Energy bounds for the spin-½ XX chain with Thue–Morse bonds

An infinite chain has spins Sₙ of length ½ (ħ = 1). A bond of type A adds 0.25 (SˣₙSˣₙ₊₁ + SʸₙSʸₙ₊₁) to H, and one of type B adds SˣₙSˣₙ₊₁ + SʸₙSʸₙ₊₁. The letters are those of the infinite word that A → AB, B → BA generates. Bound the ground-state energy per site, e.

Bounds are rounded outwards (lower ones down, upper ones up). Gaps come from the printed bounds.

The word begins ABBABAABBAABABBABAABABBA. The letter counts transform by [[1, 1], [1, 1]], with leading eigenvalue 2, so A and B have frequencies 1/2 and 1/2. Counting longer words in the substituted ones gives theirs likewise. Share each term equally among the windows of three spins that hold it. H is the sum of the windows' operators, so e is at least the mean of their lowest levels.

bonds | frequency | operator | lowest level
AA | 1/6 | 0.125 (Sˣ₁Sˣ₂ + Sʸ₁Sʸ₂) + 0.125 (Sˣ₂Sˣ₃ + Sʸ₂Sʸ₃) | −√2/16 ≈ −0.0884
AB | 1/3 | 0.125 (Sˣ₁Sˣ₂ + Sʸ₁Sʸ₂) + 0.5 (Sˣ₂Sˣ₃ + Sʸ₂Sʸ₃) | −√17/16 ≈ −0.2577
BA | 1/3 | 0.5 (Sˣ₁Sˣ₂ + Sʸ₁Sʸ₂) + 0.125 (Sˣ₂Sˣ₃ + Sʸ₂Sʸ₃) | −√17/16 ≈ −0.2577
BB | 1/6 | 0.5 (Sˣ₁Sˣ₂ + Sʸ₁Sʸ₂) + 0.5 (Sˣ₂Sˣ₃ + Sʸ₂Sʸ₃) | −√2/4 ≈ −0.3536

So e ≥ −0.2455.

On four spins equal shares give −0.2468. Shares may depend on the word, if they still add up along the chain. These optimized and rounded ones do better:

bonds | frequency | operator | lowest level
AAB | 1/6 | 0.1 (Sˣ₂Sˣ₃ + Sʸ₂Sʸ₃) + 0.1 (Sˣ₃Sˣ₄ + Sʸ₃Sʸ₄) | −√2/20 ≈ −0.0707
ABA | 1/6 | 0.1 (Sˣ₁Sˣ₂ + Sʸ₁Sʸ₂) + 0.8 (Sˣ₂Sˣ₃ + Sʸ₂Sʸ₃) + 0.05 (Sˣ₃Sˣ₄ + Sʸ₃Sʸ₄) | −√265/40 ≈ −0.4070
ABB | 1/6 | 0.1 (Sˣ₁Sˣ₂ + Sʸ₁Sʸ₂) + 0.5 (Sˣ₂Sˣ₃ + Sʸ₂Sʸ₃) + 0.4 (Sˣ₃Sˣ₄ + Sʸ₃Sʸ₄) | −√2/4 ≈ −0.3536
BAA | 1/6 | 0.1 (Sˣ₁Sˣ₂ + Sʸ₁Sʸ₂) + 0.2 (Sˣ₂Sˣ₃ + Sʸ₂Sʸ₃) + 0.05 (Sˣ₃Sˣ₄ + Sʸ₃Sʸ₄) | −0.125
BAB | 1/6 | 0.1 (Sˣ₁Sˣ₂ + Sʸ₁Sʸ₂) + 0.1 (Sˣ₂Sˣ₃ + Sʸ₂Sʸ₃) + 0.1 (Sˣ₃Sˣ₄ + Sʸ₃Sʸ₄) | −√5/20 ≈ −0.1118
BBA | 1/6 | 0.4 (Sˣ₁Sˣ₂ + Sʸ₁Sʸ₂) + 0.5 (Sˣ₂Sˣ₃ + Sʸ₂Sʸ₃) + 0.05 (Sˣ₃Sˣ₄ + Sʸ₃Sʸ₄) | −√181/40 ≈ −0.3363

So e ≥ −0.2341.

On five spins equal shares give −0.2348. These optimized and rounded ones do better:

bonds | frequency | operator | lowest level
AABA | 1/12 | 0.02 (Sˣ₁Sˣ₂ + Sʸ₁Sʸ₂) + 0.14 (Sˣ₂Sˣ₃ + Sʸ₂Sʸ₃) + 0.5 (Sˣ₃Sˣ₄ + Sʸ₃Sʸ₄) + 0.07 (Sˣ₄Sˣ₅ + Sʸ₄Sʸ₅) | −0.2752
AABB | 1/12 | 0.02 (Sˣ₁Sˣ₂ + Sʸ₁Sʸ₂) + 0.12 (Sˣ₂Sˣ₃ + Sʸ₂Sʸ₃) + 0.22 (Sˣ₃Sˣ₄ + Sʸ₃Sʸ₄) + 0.16 (Sˣ₄Sˣ₅ + Sʸ₄Sʸ₅) | −0.1794
ABAA | 1/12 | 0.08 (Sˣ₁Sˣ₂ + Sʸ₁Sʸ₂) + 0.5 (Sˣ₂Sˣ₃ + Sʸ₂Sʸ₃) + 0.16 (Sˣ₃Sˣ₄ + Sʸ₃Sʸ₄) + 0.03 (Sˣ₄Sˣ₅ + Sʸ₄Sʸ₅) | −0.2840
ABAB | 1/12 | 0.08 (Sˣ₁Sˣ₂ + Sʸ₁Sʸ₂) + 0.48 (Sˣ₂Sˣ₃ + Sʸ₂Sʸ₃) + 0.06 (Sˣ₃Sˣ₄ + Sʸ₃Sʸ₄) + 0.02 (Sˣ₄Sˣ₅ + Sʸ₄Sʸ₅) | −0.2562
ABBA | 1/6 | 0.1 (Sˣ₁Sˣ₂ + Sʸ₁Sʸ₂) + 0.62 (Sˣ₂Sˣ₃ + Sʸ₂Sʸ₃) + 0.62 (Sˣ₃Sˣ₄ + Sʸ₃Sʸ₄) + 0.11 (Sˣ₄Sˣ₅ + Sʸ₄Sʸ₅) | −0.4941
BAAB | 1/6 | 0 | 0
BABA | 1/12 | 0.02 (Sˣ₁Sˣ₂ + Sʸ₁Sʸ₂) + 0.04 (Sˣ₂Sˣ₃ + Sʸ₂Sʸ₃) + 0.48 (Sˣ₃Sˣ₄ + Sʸ₃Sʸ₄) + 0.07 (Sˣ₄Sˣ₅ + Sʸ₄Sʸ₅) | −0.2537
BABB | 1/12 | 0.02 (Sˣ₁Sˣ₂ + Sʸ₁Sʸ₂) + 0.02 (Sˣ₂Sˣ₃ + Sʸ₂Sʸ₃) + 0.2 (Sˣ₃Sˣ₄ + Sʸ₃Sʸ₄) + 0.16 (Sˣ₄Sˣ₅ + Sʸ₄Sʸ₅) | −0.1401
BBAA | 1/12 | 0.16 (Sˣ₁Sˣ₂ + Sʸ₁Sʸ₂) + 0.22 (Sˣ₂Sˣ₃ + Sʸ₂Sʸ₃) + 0.12 (Sˣ₃Sˣ₄ + Sʸ₃Sʸ₄) + 0.03 (Sˣ₄Sˣ₅ + Sʸ₄Sʸ₅) | −0.1810
BBAB | 1/12 | 0.16 (Sˣ₁Sˣ₂ + Sʸ₁Sʸ₂) + 0.2 (Sˣ₂Sˣ₃ + Sʸ₂Sʸ₃) + 0.02 (Sˣ₃Sˣ₄ + Sʸ₃Sʸ₄) + 0.02 (Sˣ₄Sˣ₅ + Sʸ₄Sʸ₅) | −0.1401

So e ≥ −0.2249.

From above, cut the chain into blocks in symmetrized ground states, so that cut bonds average to zero. For example, open blocks have ground energies −0.125 for A, −0.500 for B, −0.637 for AAB, −0.559 for ABA, −0.800 for ABB and −1.008 for BAB. Optimized cuts give e ≤ −0.177 for blocks of up to 2 spins, −0.210 for 4, −0.2136 for 6, −0.2155 for 8, −0.2161 for 10, −0.2167 for 12 and −0.2169 for 14. With up to six, the main blocks are BBABA (31% of the spins), BABBA (18%) and ABBA (10%). After 10 substitutions A and B become blocks of 1024 and 1024 spins that tile the chain with the frequencies of A and B. On them, matrix-product states of bond dimension 16 have energies of at most −223.40 and −223.24, so the mean energy over the mean length gives e ≤ −0.2180.

In the optimized lower bounds below, each window may pass to the next any operator on their common spins, which can beat the shares printed above. A gap is the distance to −0.2180, as a fraction of |e| ≈ 0.2180.

spins | words | equal shares | gap | optimized | gap | time
3 | 4 | −0.2455 | 13% | −0.2455 | 13% | 0.1 s
4 | 6 | −0.2468 | 13% | −0.234 | 7.3% | 0.4 s
5 | 10 | −0.2348 | 7.7% | −0.2244 | 2.9% | 1 s
6 | 12 | −0.235 | 7.8% | −0.2234 | 2.5% | 3 s

Hence −0.2234 ≤ e ≤ −0.2180. The lower bound comes from the optimized windows of six spins in this table, by a separate certificate that is not printed.